An infinite flat honeycomb sheet of F, with a cell of 4.3 bohr and model ions

The sheet has two axes of 4.3 bohr at 120°, and each cell holds F at ±(1/3, 2/3, 0), given as two fractions of those axes and a height z in bohr. The atoms are clamped model ions, with Z = 7, r_c = 0.49 for F. They repel as point charges, and attract an electron by −Z[erf(2r/r_c + 2) + erf(2r/r_c − 2)]/2r. Electrons, N = 14 per cell, move in all of three-dimensional space with kinetic energy p²/2 and repulsion 1/r (atomic units). Bound the ground-state energy per cell, e, in the limit of large periodic supercells. Then do the same for a second geometry (kagome sheet), with N = 21. That sheet has two axes of 5.5 bohr at 120°, and each cell holds F at (1/2, 0, 0), (0, 1/2, 0), (1/2, 1/2, 0), given as two fractions of those axes and a height z in bohr.

Bounds are rounded outwards (lower ones down, upper ones up). Gaps, percentages and bounds on energy differences come from the printed numbers.

From below. Replace the repulsion by erf(r/s)/r with s = 0.87, which is smaller and has a positive Fourier transform. Its energy then lies above its tangent at any reference charge (Onsager). Neutralize each ion by Gaussian clouds ∝ exp(−r²/w²), with the charges 5.4 (w = 1) + 1.6 (w = 2.3). The electrons become independent, and a cloud of charge q adds q erf(r/√(w² + s²))/r to its ion's potential, which makes it short-ranged:

r | 0.3 | 0.5 | 1 | 2
F | 2.1 | −2.2 | −2.4 | −0.29

The constants per cell are −N/(s√π) = −9.079 for the electrons' self-energy, −28.020 for the clouds', and 6.980 from the leftover repulsions Σqq′ erfc(d/√(w² + w′² + s²))/d between sites at distance d. They come from these pairs, at unrounded d:

pair | d | number per cell | energy
F–F | 2.483 | 3 | 6.017
F–F | 4.300 | 6 | 0.793
F–F | 4.965 | 3 | 0.143
F–F | 6.568 | 6 | 0.021
F–F | 7.448 | 6 | 0.005
others | – | – | 0.0009

Neumann walls can only lower the levels, so cut space at a centred slab of thickness 8. Outside it the potential exceeds −0.023, and electrons that find no lower level are placed at that floor. Each screened ion's potential is negative from the walls on, so adding its mirror images lowers the potential inside and makes it periodic. Those bands are certified with 2125 cosine and plane waves, where a Schur complement for the others costs 0.0054, and on 64 k-points, where concavity in k costs 0.10. With both allowances they sum to at least −11.399, and the occupied ones, with all but the farthest waves' part of that complement, are:

band | parity | near k = 0 | sampled range | electrons | energy
1 | even in z | −2.059 | −2.059 to −1.788 | 2 | −3.833
2 | even in z | −1.018 | −1.689 to −1.018 | 2 | −2.963
3 | even in z | −0.765 | −1.046 to −0.765 | 2 | −1.838
4 | even in z | −0.765 | −0.765 to −0.204 | 2 | −0.922
5 | odd in z | −0.739 | −0.739 to −0.452 | 2 | −1.175
6 | odd in z | 0.099 | −0.358 to 0.117 | 1.59 | −0.364
7 | even in z | −0.166 | −0.201 to 0.269 | 1.16 | −0.148
8 | even in z | −0.166 | −0.166 to 0.298 | 0.22 | −0.023
9 | even in z | −0.071 | −0.071 to 0.500 | 0.22 | −0.010
The floor takes the other 0.81 of the 14 electrons, with energy −0.019. The energies total −11.295. Concavity, the farthest waves and rounding take off another 0.104.

From above. Take Bloch orbitals that vanish on the walls (2004 waves, periodic parts frozen around each of 16 k-points). Confining the electric field to the slab can only raise its energy (Thomson), which bounds the electrostatics by an Ewald sum over mirror images, whose cores only repel. The freezing damps exchange at separation r by no more than a factor 1 − (r/8.2)², and what lies beyond is negative and dropped.

trial state | kinetic | ions and Hartree ≤ | exchange ≤ | e ≤ | time
unpolarized | 19.930 | −46.781 | −6.881 | −33.73 | 9 s

The lower bound depends on the clouds as follows, each with its own s. The sums list the three constants in the order above, and gaps are relative to the trial state's exchange energy.

clouds | s | constants + bands | e ≥ | gap to −33.73, over 6.881 | time
points (w = 0) | 1.5 | −5.266 − 36.860 + 1.143 − 8.535 | −49.52 | 229% | 2 s
7 (w = 1.3) | 0.89 | −8.875 − 27.069 + 5.287 − 10.994 | −41.66 | 115% | 2 s
5.4 (w = 1) + 1.6 (w = 2.3) | 0.87 | −9.079 − 28.020 + 6.980 − 11.399 | −41.52 | 113% | 2 s

At fixed clouds, s trades two losses, measured here in the best trial state: the dropped repulsion erfc(r/s)/r, mirror images included, and the energy of the density's fluctuations about its mean.

s | dropped repulsion | fluctuations | constants + bands | e ≥
0.39 | 0.605 | 13.9 | −20.253 − 30.993 + 5.700 − 5.145 | −50.70
0.61 | 1.55 | 7.15 | −12.949 − 29.791 + 6.145 − 7.167 | −43.77
0.87 | 3.30 | 3.98 | −9.079 − 28.020 + 6.980 − 11.399 | −41.52
1.1 | 5.38 | 2.64 | −7.181 − 26.326 + 8.029 − 16.986 | −42.47
1.3 | 7.54 | 1.96 | −6.076 − 24.856 + 9.194 − 22.595 | −44.34

The walls can also be moved in. The spreads are the electrons' uncertified rms z.

slab | potential outside ≥ | e ≥ (Neumann) | spread | e ≤ (Dirichlet) | spread
5 | −0.29 | −42.47 | some at the floor | −33.32 | 0.796
6 | −0.13 | −41.75 | some at the floor | −33.58 | 0.844
8 | −0.023 | −41.52 | some at the floor | −33.73 | 0.918

So −41.52 ≤ e ≤ −33.73, a gap of 0.556 per electron. Per cell it is 113% of the trial exchange energy and 23% of the upper bound's size. Narrowing the slab to 5 costs 0.95 below and 0.41 above, and there the proved floor outside, which is not sharp, limits the Fermi level. At s = 0.87 the two losses make up 42.4% and 51.1% of the gap, and the band sum's allowances 1.4%, which leaves 5.1% for the rest.

The second sheet. With s = 0.88 and the clouds 5.9 (w = 1.1) + 1.1 (w = 2.7), the pair terms include 8.80 from 6 F–F at 2.750, 0.58 from 6 F–F at 4.763, 0.32 from 9 F–F at 5.500 and 0.03 from 12 F–F at 7.276. In a slab of 8, the floor outside is −0.046 and the bands fill to −0.0877:

band | parity | near k = 0 | sampled range | electrons | energy
1 | even in z | −2.074 | −2.074 to −1.887 | 2 | −3.982
2 | even in z | −1.459 | −1.887 to −1.459 | 2 | −3.462
3 | even in z | −1.459 | −1.529 to −1.459 | 2 | −2.991
4 | even in z | −1.249 | −1.249 to −0.734 | 2 | −1.963
5 | even in z | −0.796 | −0.796 to −0.455 | 2 | −1.401
6 | even in z | −0.796 | −0.796 to −0.408 | 2 | −1.107
7 | odd in z | −0.761 | −0.761 to −0.564 | 2 | −1.344
8 | odd in z | −0.176 | −0.564 to −0.176 | 2 | −0.833
9 | even in z | −0.149 | −0.389 to −0.084 | 1.89 | −0.436
10 | even in z | −0.006 | −0.361 to 0.044 | 1.11 | −0.148
11 | odd in z | −0.176 | −0.277 to −0.176 | 2 | −0.447
The energies total −18.114. Concavity, the farthest waves and rounding take off another 0.176.

trial state | kinetic | ions and Hartree ≤ | exchange ≤ | e ≤ | time
unpolarized | 27.33 | −68.93 | −9.96 | −51.5 | 56 s

clouds | s | constants + bands | e ≥ | gap to −51.5, over 9.96 | time
points (w = 0) | 1.6 | −7.40 − 51.83 + 1.61 − 16.39 | −74.1 | 227% | 7 s
7 (w = 1.3) | 0.9 | −13.16 − 40.52 + 6.21 − 15.42 | −62.9 | 114% | 6 s
5.9 (w = 1.1) + 1.1 (w = 2.7) | 0.88 | −13.46 − 40.70 + 9.74 − 18.29 | −62.8 | 113% | 8 s

s | dropped repulsion | fluctuations | constants + bands | e ≥
0.4 | 0.837 | 20.4 | −29.62 − 44.68 + 8.04 − 8.87 | −75.2
0.62 | 2.10 | 10.6 | −19.11 − 43.08 + 8.63 − 11.91 | −65.5
0.88 | 4.43 | 5.96 | −13.46 − 40.70 + 9.74 − 18.29 | −62.8
1.1 | 7.06 | 4.02 | −10.77 − 38.49 + 11.07 − 25.87 | −64.1
1.3 | 9.92 | 2.96 | −9.11 − 36.45 + 12.62 − 33.68 | −66.7

slab | potential outside ≥ | e ≥ (Neumann) | spread | e ≤ (Dirichlet) | spread
5 | −0.42 | −64.5 | some at the floor | −50.8 | 0.809
6 | −0.20 | −63.2 | some at the floor | −51.3 | 0.869
8 | −0.046 | −62.8 | 0.878 | −51.5 | 0.993

So −62.8 ≤ e ≤ −51.5, a gap of 0.538 per electron. Per atom (2 in the first cell and 3 in the second), the second energy minus the first lies between −4.1 and 3.6, though the upper bounds alone differ by −0.3.